A two-dimensional donor in a magnetic field B = 0.1

With a fixed charge and no spin, H = ½(p + A)² − 1/r, with A = (−0.05y, 0.05x), in effective atomic units. Enclose E, the lowest level with L_z = m = −2, in the 2D continuum.

Bounds, including intermediate ones, are rounded outwards (lower ones down, upper ones up), and each ε up to which W ≥ 0 is proved is rounded down. Gaps and percentages come from the printed numbers.

In this sector H = H₀ − 1/r with H₀ = ½p² + 0.00125r² − 0.1. Its transverse frequency is 0.05. Its spectrum in the sector starts at E₀ = 3·0.05 − 0.1 = 0.05.

Dropping the diamagnetic term leaves the Coulomb level n = 5/2, so E ≥ −2/25 − 0.1. By the diamagnetic inequality, E ≥ −2. The tangent 0.00125r² ≥ 0.0484 − 0.46875/r² turns |m| = 2 into 1.75 and n into 2.25, so E ≥ −0.1504. Giving 0.365p² to the attraction puts its level n = 5/2 at −0.08/0.73. Then H₀ − 0.365p² starts at 0.15·√0.27 − 0.1 ≥ −0.0221. Together, E ≥ −0.1317. From above, the trial function r² e^(−λr) with n = 5/2 has ⟨H⟩ = 0.5λ² − 0.4λ − 0.1 + 0.013125/λ², and λ = 0.55 gives E ≤ −0.1253.

To prove E ≥ ε, show that H − ε has no negative eigenvalue. For a share t of the kinetic energy, write H − ε = [t(p² + λ²)/2 − 1/r] + W. The bracket is diagonal in the Sturmians, which are Coulomb functions with the common exponent λ and ⟨1/r⟩ = 1. Its entries are tλn − 1, with n = radial nodes + |m| + ½, so only the first few are negative. If W ≥ 0, then W ≥ WP(PWP)⁻¹PW for any projector P (Aronszajn), and with P on a few Sturmians that leaves a finite matrix. For one function φ, with w = ⟨s, Wφ⟩ on each Sturmian s, the determinant changes sign, so that one negative eigenvalue is lifted, if ⟨φ, Wφ⟩ + Σw²/(tλn − 1) < 0. Sturmians left out of a table have w = 0.

Take t = 0.6501, λ = 0.6 and ε = −0.1284. Then H₀ − 0.32505p² starts at 0.15·√0.3499 − 0.1 ≥ −0.011272. That is at least ε + tλ²/2 = −0.011382, so W ≥ 0. For the single Sturmian φ with n = 5/2,
  Wφ = [0.52485/r − 0.1516 + 0.00125r²]φ.
The table has each operator's element between s and φ at λ = 1. By scaling, w is their sum with the weights −0.1516/0.6 ≈ −0.252667 and 0.00125/0.6³ ≈ 0.00578704, plus 0.52485 for s = φ.
s (n) | overlap | r² | w | tλn − 1 | w²/(tλn − 1)
5/2 | 5/2 | 105/4 | 0.04509 | −0.02485 | −0.08182
7/2 | −√5/2 | −63√5/4 | 0.07868 | 0.36521 | 0.01695
9/2 | 0 | 21√15/4 | 0.1177 | 0.75527 | 0.01834
11/2 | 0 | −3√35/4 | −0.02568 | 1.14533 | 5.758e-4
The last column and ⟨φ, Wφ⟩ = 0.04509 add up to −8.6e-4 < 0. That lifts the bracket's only negative entry, so E ≥ −0.1284.

Now P takes all Sturmians with n ≤ N. The upper bound is Rayleigh–Ritz's in the same shells, with its own λ, and both are checked in interval arithmetic.
N | functions | λ | t | lower | upper | gap/binding | seconds, given λ
5/2 | 1 | 0.6 | 0.6501 | −0.12833 | −0.1253 | 0.017 | 0.01
7/2 | 2 | 0.6 | 0.65 | −0.12832 | −0.12767 | 0.0036 | 0.009
9/2 | 3 | 0.65 | 0.5888 | −0.128210 | −0.12809 | 6.7e-4 | 0.01
13/2 | 5 | 0.7 | 0.5333 | −0.1282056 | −0.1282000 | 3.1e-5 | 0.01
17/2 | 7 | 0.8 | 0.4391 | −0.12820462 | −0.12820410 | 2.9e-6 | 0.01
23/2 | 10 | 0.8 | 0.43 | −0.1282042812 | −0.1282042760 | 2.9e-8 | 0.009
The binding energy obeys 0.1782042760 ≤ E₀ − E ≤ 0.1782042812, and relative gaps use its lower end. The earlier lower bounds fall short of the best upper one by 29% (free atom), 1050% (diamagnetic inequality), 12% (tangent), 2.0% (shared kinetic energy) and 0.11% (one-function projection). For a host like GaAs (mass 0.067, permittivity 12.5) the energy unit is 11.7 meV, so this level lies about 2.08 meV below E₀ at 0.675 T.

Perturbation theory from −2/25 adds −0.01796875 at first order, and −0.11666 (|m| = 2) at second order. Its total, −0.2146, is below the best lower bound by 48% of the binding energy.

At N = 13/2 and λ = 0.7, a small t leaves more Sturmians with tλn < 1, and a large t makes W ≥ 0 fail sooner:
t | 1/(tλ) | W ≥ 0 is proved up to ε = | lower
0.05 | 28.6 | 0.0339 | none found
0.1 | 14.3 | 0.0178 | none found
0.3 | 4.76 | −0.0481 | −0.12832
0.5333 | 2.68 | −0.1282 | −0.1282056
0.76 | 1.88 | −0.2128 | −0.2128

The best Ritz function's moments (uncertified), with the first trial's in brackets, are ⟨1/r⟩ ≈ 0.216 (0.220) and ⟨r²⟩ ≈ 32.0 (34.7).

Other levels, bounded the same way:
sector | level | lower | upper | level − E ≥ | ≤
m = 0 | 1 | −1.99954 | −1.99953 | −1.87134 | −1.87132
m = −1 | 1 | −0.25924 | −0.25923 | −0.13104 | −0.13102
m = −3 | 1 | −0.08702 | −0.08701 | 0.04118 | 0.04120

The sector's lowest level of H + gr² is concave in g, and its slope is the mean ⟨r²⟩. So the chords between lower bounds at ±g and E ≤ −0.1282042760 enclose that mean.
g | lower at g | lower at −g | mean ≥ | ≤
0.0004 | −0.1159838106 | −0.1417197290 | 30.5 | 33.8
0.00004 | −0.1269315486 | −0.1294897172 | 31.81 | 32.14
0.000004 | −0.1280764438 | −0.1283322456 | 31.958 | 31.993
The magnetic moment is −dE/dB = 1 − 0.025⟨r²⟩, so it lies between 0.20017 and 0.20105.